Spin-3/2 Ising model on the diamond lattice, with J₁, J₂, J₃, h and D

The infinite diamond lattice has sites (0,0,0), (1,1,1), repeated with periods (2,2,0), (2,0,2) and (0,2,2), with metric R² = x² + y² + z². Each site has a doubled spin S = ±1 or ±3, and H = Σ J SᵢSⱼ + Σ D Sᵢ² − Σ h Sᵢ, counting each pair once, with couplings labelled by symmetry class.

class | R² | example | pairs per site
1 | 3 | (0,0,0) to (1,1,1) | 2
2 | 8 | (0,0,0) to (2,2,0) | 6
3 | 11 | (0,0,0) to (−3,1,1) | 6

Bound the ground-state energy per site, E₀, for (J₁, J₂, J₃, h, D) = (20, 7, −1, 122, 29), (20, 10, −8, 297, −1), (4, 2, −1, 71, −2) and (−20, −2, 9, 59, 50).

With spatial averages M = ⟨S⟩, Q = ⟨S²⟩ and C = ⟨SᵢSⱼ⟩, the energy per site is E = 2J₁C₁ + 6J₂C₂ + 6J₃C₃ − hM + DQ. An inequality that holds in every state of a small cluster can be averaged over all the cluster's symmetry images. That makes it a linear constraint on these moments in any configuration, periodic or not. Below, a, b, c, … are the values on a cluster's sites, in order, and brackets give the classes of their pairs. Each step adds a constraint that the last optimum violates, and minimizes E again. The steps were picked from a wider search, with the final certificate known.

For (20, 7, −1, 122, 29), E = −122M + 29Q + 40C₁ + 42C₂ − 6C₃. Term by term, E ≥ −1129 at the moments (M, Q, C₁, C₂, C₃) = (3, 1, −9, −9, 9).
On the site a (0,0,0), ⟨(a−2)²⟩ = 4 − 4M + Q ≥ 1, as the sum is odd, so L₁ = 3 − 4M + Q ≥ 0. It was −8 at the last optimum; now linear programming gives E ≥ −897 at (3, 9, −9, −9, 9).
On (0,0,0), (2,2,0) [in class 2], (a+b−1)² ≥ 1 gives L₂ = −2M + Q + C₂ ≥ 0. It was −6; now E ≥ −645 at (3, 9, −9, −3, 9).
On (0,0,0), (1,1,1) [in class 1], (a+b−1)² ≥ 1 gives L₃ = −2M + Q + C₁ ≥ 0. It was −6; now E ≥ −531 at (0, 9, −9, −9, 9).
On the tetrahedron a (0,0,0), b (2,2,0), c (1,1,1), d (2,0,2) [ac, bc, cd in class 1; ab, ad, bd in 2], ⟨(a+b+c+d−3)²⟩ = 9 − 24M + 4Q + 6C₁ + 6C₂ ≥ 1, so L₄ = 4 − 12M + 2Q + 3C₁ + 3C₂ ≥ 0. It was −32; now E ≥ −233 at (−3, 1, −7, −7, 9).
On (0,0,0), (−3,1,1) [in class 3], (a−b+1)² ≥ 1 gives L₅ = Q − C₃ ≥ 0. It was −8; now E ≥ −211 at (−3, 7, −9, −9, 7).
On the tetrahedron a (3,1,−1), b (2,−2,0), c (0,0,0), d (2,0,2) [bc, bd, cd in 2; ab, ac, ad in 3], ⟨(b+c+d−a−1)²⟩ = 1 − 4M + 4Q + 6C₂ − 6C₃ ≥ 1, so L₆ = −2M + 2Q + 3C₂ − 3C₃ ≥ 0. It was −28; now E ≥ −159 at (−3, 3, −9, −19/3, −7/3).
On the centred tetrahedron a (0,0,0), b (2,2,0), c (1,1,1), d (2,0,2), e (0,2,2) [ac, bc, cd, ce in 1; ab, ad, ae, bd, be, de in 2], ⟨(a+b+2c+d+e−3)²⟩ = 9 − 36M + 8Q + 16C₁ + 12C₂ ≥ 1, so L₇ = 2 − 9M + 2Q + 4C₁ + 3C₂ ≥ 0. It was −20; now E ≥ −153/5 at (3/5, 1, 1/5, 1/5, 7/15).
The certificate is E + 153/5 = (14/5)L₂ + (64/15)L₄ + 2L₆ + (34/5)L₇ + (1/15)(−1 + Q), in which no term is negative. From above, a search of periodic cells suggests S = −1 where 2x + z ≡ 0 mod 5; otherwise S = +1 (10-site cell). Per cell SᵢSⱼ sums to 4 over 20, 12 over 60 and 28 over 60 pairs, which matches the optimum, so E₀ = −153/5.
Relative to the ordering energy (a uniformly random configuration’s energy minus this one’s), 145 + 153/5 = 878/5, the gap went 626%, 493%, 350%, 285%, 115%, 103%, 73%, 0, and dropping one constraint reopens it to 10% (L₂), 26% (L₄), 40% (L₆) or 73% (L₇). The simpler choice of S = −1 at (0,0,0), (1,5,1); otherwise S = +1, with periods (2,0,2), (2,4,−2), (−2,4,2) (8-site cell) has moments (1/2, 1, 0, 1/6, 1/2), so the certificate's nonzero terms are L₂ = 1/6 and L₄ = 1/2, and it lies (14/5)·(1/6) + (64/15)·(1/2) = 13/5 above the lower bound.

For (20, 10, −8, 297, −1), E = −297M − Q + 40C₁ + 60C₂ − 48C₃. With L₁ to L₇, E ≥ −3136/3 at (3, 9, −1/3, 5, 9).
On the sites of L₃, −3a − 3b + ab ≥ −9 in all 4² states, so L₈ = 9 − 6M + C₁ ≥ 0. It was −28/3; now E ≥ −768 at (3, 9, 9, −3, 1).
On the sites of L₂, (a+b−3)² ≥ 1 gives L₉ = 4 − 6M + Q + C₂ ≥ 0. It was −8; now E ≥ −4361/6 at (11/6, 9, 2, −2, 25/9).
On the tetrahedron a (3,1,−1), b (2,−2,0), c (0,0,0), d (2,0,2), add these lines, whose means follow the arrows:
  3a − 3(b + c + d) → −6M
  bc + bd + cd → 3C₂
  −(ab + ac + ad) → −3C₃
Over 4⁴ states the least sum is −18, so L₁₀ = 6 − 2M + C₂ − C₃ ≥ 0. It was −22/9; now E ≥ −1856/3 at (11/9, 9, −5/3, −7/9, 25/9).
On the centred tetrahedron a (0,0,0), b (2,2,0), c (1,1,1), d (2,0,2), e (0,2,2), add:
  −6(a + b + c + d + e) → −30M
  ac + bc + cd + ce → 4C₁
  ab + ad + ae + bd + be + de → 6C₂
Over 4⁵ states the least sum is −36, so L₁₁ = 18 − 15M + 2C₁ + 3C₂ ≥ 0. It was −6; now E ≥ −1835/3 at (8/9, 9, −11/3, 8/9, 46/9).
On the tetrahedron a (0,0,0), b (2,2,0), c (3,−1,1), d (1,1,1), add:
  3c − 3(a + b + d) → −6M
  ad + bd → 2C₁
  ab − cd → 0, in class 2
  −(ac + bc) → −2C₃
Over 4⁴ states the least sum is −18, so L₁₂ = 9 − 3M + C₁ − C₃ ≥ 0. It was −22/9; now E ≥ −1161/2 at (3/2, 9, 0, 3/2, 9/2).
The certificate is E + 1161/2 = (43/4)L₈ + (141/4)L₁₀ + (33/4)L₁₁ + (51/4)L₁₂ + (9 − Q). Take S = −3 at (0,0,0), (1,5,1); otherwise S = +3, with periods (2,0,2), (2,4,−2), (−2,4,2) (8-site cell). Per cell SᵢSⱼ sums to 0 over 16, 72 over 48 and 216 over 48 pairs, which matches the optimum, so E₀ = −1161/2.
Relative to the ordering energy, −5 + 1161/2 = 1151/2, the gap went 81%, 33%, 25%, 6.6%, 5.4%, 0, and dropping one constraint reopens it to 6.7% (L₈), 19% (L₁₀), 6.6% (L₁₁) or 5.4% (L₁₂). As M = 3/2 − (5/12)L₈ − (1/4)L₁₀ + (1/12)L₁₁ + (1/4)L₁₂, any configuration within ε of E₀ has 3/2 − (5/129)ε ≤ M ≤ 3/2 + (1/51)ε.

For (4, 2, −1, 71, −2), E = −71M − 2Q + 8C₁ + 12C₂ − 6C₃. With L₁ to L₁₂, E ≥ −139 at (13/5, 9, 33/5, 13/5, 17/5).
On the sites of L₂, −3a − 3b + ab ≥ −9 in all 4² states, so L₁₃ = 9 − 6M + C₂ ≥ 0. It was −4; now E ≥ −135 at (9/5, 9, 9/5, 9/5, 21/5).
The certificate is E + 135 = (14/3)L₈ + 6L₁₀ + (5/3)L₁₁ + L₁₃ + 2(9 − Q). Take S = −3 where 2x + z ≡ 0 mod 5; otherwise S = +3 (10-site cell). Per cell SᵢSⱼ sums to 36 over 20, 108 over 60 and 252 over 60 pairs, which matches the optimum, so E₀ = −135.
Relative to the ordering energy, −10 + 135 = 125, the gap went 3.2%, 0, and dropping one constraint reopens it to 4.0% (L₈), 7.3% (L₁₀), 9.3% (L₁₁) or 3.2% (L₁₃). The simpler choice of S = −3 at (0,0,0), (1,5,1); otherwise S = +3, with periods (2,0,2), (2,4,−2), (−2,4,2) (8-site cell) has moments (3/2, 9, 0, 3/2, 9/2), so the certificate's nonzero term is L₁₃ = 3/2, and it lies 3/2 above the lower bound.

For (−20, −2, 9, 59, 50), E = −59M + 50Q − 40C₁ − 12C₂ + 54C₃. With L₁ to L₁₃, E ≥ −963 at (1, 1, 9, 9, −9).
On the sites of L₅, (a+b−1)² ≥ 1 gives L₁₄ = −2M + Q + C₃ ≥ 0. It was −10; now E ≥ −627 at (−3, 3, 9, 9, −9).
On the sites of L₃, (b−a+1)² ≥ 1 gives L₁₅ = Q − C₁ ≥ 0. It was −6; now E ≥ −504 at (0, 9, 9, 9, −9).
On the tetrahedron a (0,0,0), b (2,2,0), c (3,−1,1), d (1,1,1) [ad, bd in 1; ab, cd in 2; ac, bc in 3], ⟨(a+b+c−d−1)²⟩ = 1 − 4M + 4Q − 4C₁ + 4C₃ ≥ 1, so L₁₆ = −M + Q − C₁ + C₃ ≥ 0. It was −9; now E ≥ −147 at (−3, 3, −3, 9, −9).
On the rectangle a (2,−2,0), b (0,0,0), c (3,−1,1), d (1,1,1) [ac, bd in 1; ab, cd in 2; ad, bc in 3], ⟨(a−b−c+d+1)²⟩ = 1 + 4Q − 4C₁ − 4C₂ + 4C₃ ≥ 1, so L₁₇ = Q − C₁ − C₂ + C₃ ≥ 0. It was −12; now E ≥ −207/5 at (9/5, 9, 9/5, 9/5, −27/5).
On the tetrahedron a (3,1,−1), b (0,0,0), c (1,−3,1), d (2,0,2) [bd in 2; ab, ad, bc, cd in 3; ac in a further class 6, with R² = 24], ⟨(a+b+c+d−3)²⟩ = 9 − 24M + 4Q + 2C₂ + 8C₃ + 2C₆ ≥ 1, so 4 − 12M + 2Q + C₂ + 4C₃ + C₆ ≥ 0. On the tetrahedron a (2,−2,0), b (4,0,0), c (1,1,1), d (0,2,2) [cd in 1; ab in 2; ac, bc in 3; ad, bd in 6], ⟨(a+b+c−d−1)²⟩ = 1 − 4M + 4Q − 2C₁ + 2C₂ + 4C₃ − 4C₆ ≥ 1, so −2M + 2Q − C₁ + C₂ + 2C₃ − 2C₆ ≥ 0. Adding these two with weights 2 and 1 cancels C₆ and leaves L₁₈ = 8 − 26M + 6Q − C₁ + 3C₂ + 10C₃ ≥ 0. It was −176/5; now E ≥ −31/3 at (−7/3, 13/3, −7/3, −7/3, −9).
On the tetrahedron a (3,1,−1), b (0,0,0), c (1,−3,1), d (2,0,2) [bd in 2; ab, ad, bc, cd in 3; ac in 6], ⟨(a+b+c+d−1)²⟩ = 1 − 8M + 4Q + 2C₂ + 8C₃ + 2C₆ ≥ 1, so −4M + 2Q + C₂ + 4C₃ + C₆ ≥ 0. On the tetrahedron a (2,−2,0), b (4,0,0), c (1,1,1), d (0,2,2) [cd in 1; ab in 2; ac, bc in 3; ad, bd in 6], ⟨(a+b+c−d−1)²⟩ = 1 − 4M + 4Q − 2C₁ + 2C₂ + 4C₃ − 4C₆ ≥ 1, so −2M + 2Q − C₁ + C₂ + 2C₃ − 2C₆ ≥ 0. Adding these two with weights 2 and 1 cancels C₆ and leaves L₁₉ = −10M + 6Q − C₁ + 3C₂ + 10C₃ ≥ 0. It was −136/3; now E ≥ −15/2 at (1/2, 3/2, 1/2, 1/2, −1/2).
The certificate is E + 15/2 = 5L₁₄ + 24L₁₆ + 15L₁₇ + (15/16)L₁₈ + (1/16)L₁₉. Take S = +3 at (0,0,0); S = −1 at (−1,3,1), (1,−1,3), (−1,1,3), (0,0,4), (1,1,5); otherwise S = +1, with periods (4,4,0), (4,0,4), (0,4,4) (16-site cell). Per cell SᵢSⱼ sums to 16 over 32, 48 over 96 and −48 over 96 pairs, which matches the optimum, so E₀ = −15/2.
Relative to the ordering energy, 250 + 15/2 = 515/2, the gap went 371%, 241%, 193%, 54%, 13%, 1.1%, 0, and dropping one constraint reopens it to 0.43% (L₁₄), 24% (L₁₆), 50% (L₁₇), 7.6% (L₁₈) or 1.1% (L₁₉). For general couplings the multipliers are (8J₁ − 30J₃ + 9D)/4 on L₁₄, 6J₂ + D − 2J₁ − 6J₃ on L₁₆, (18J₃ − 24J₂ − 3D)/4 on L₁₇, (6J₃ + h − 2J₁ − 6J₂ − 3D)/16 on L₁₈ and (2J₁ + 6J₂ + 18J₃ − h − D)/16 on L₁₉. Varying h alone, the proof holds for 44 ≤ h ≤ 60. Above 60 the structure is beaten by S = +1 everywhere, with moments (1, 1, 1, 1, 1).

The searches whose results were kept took 0.9 s.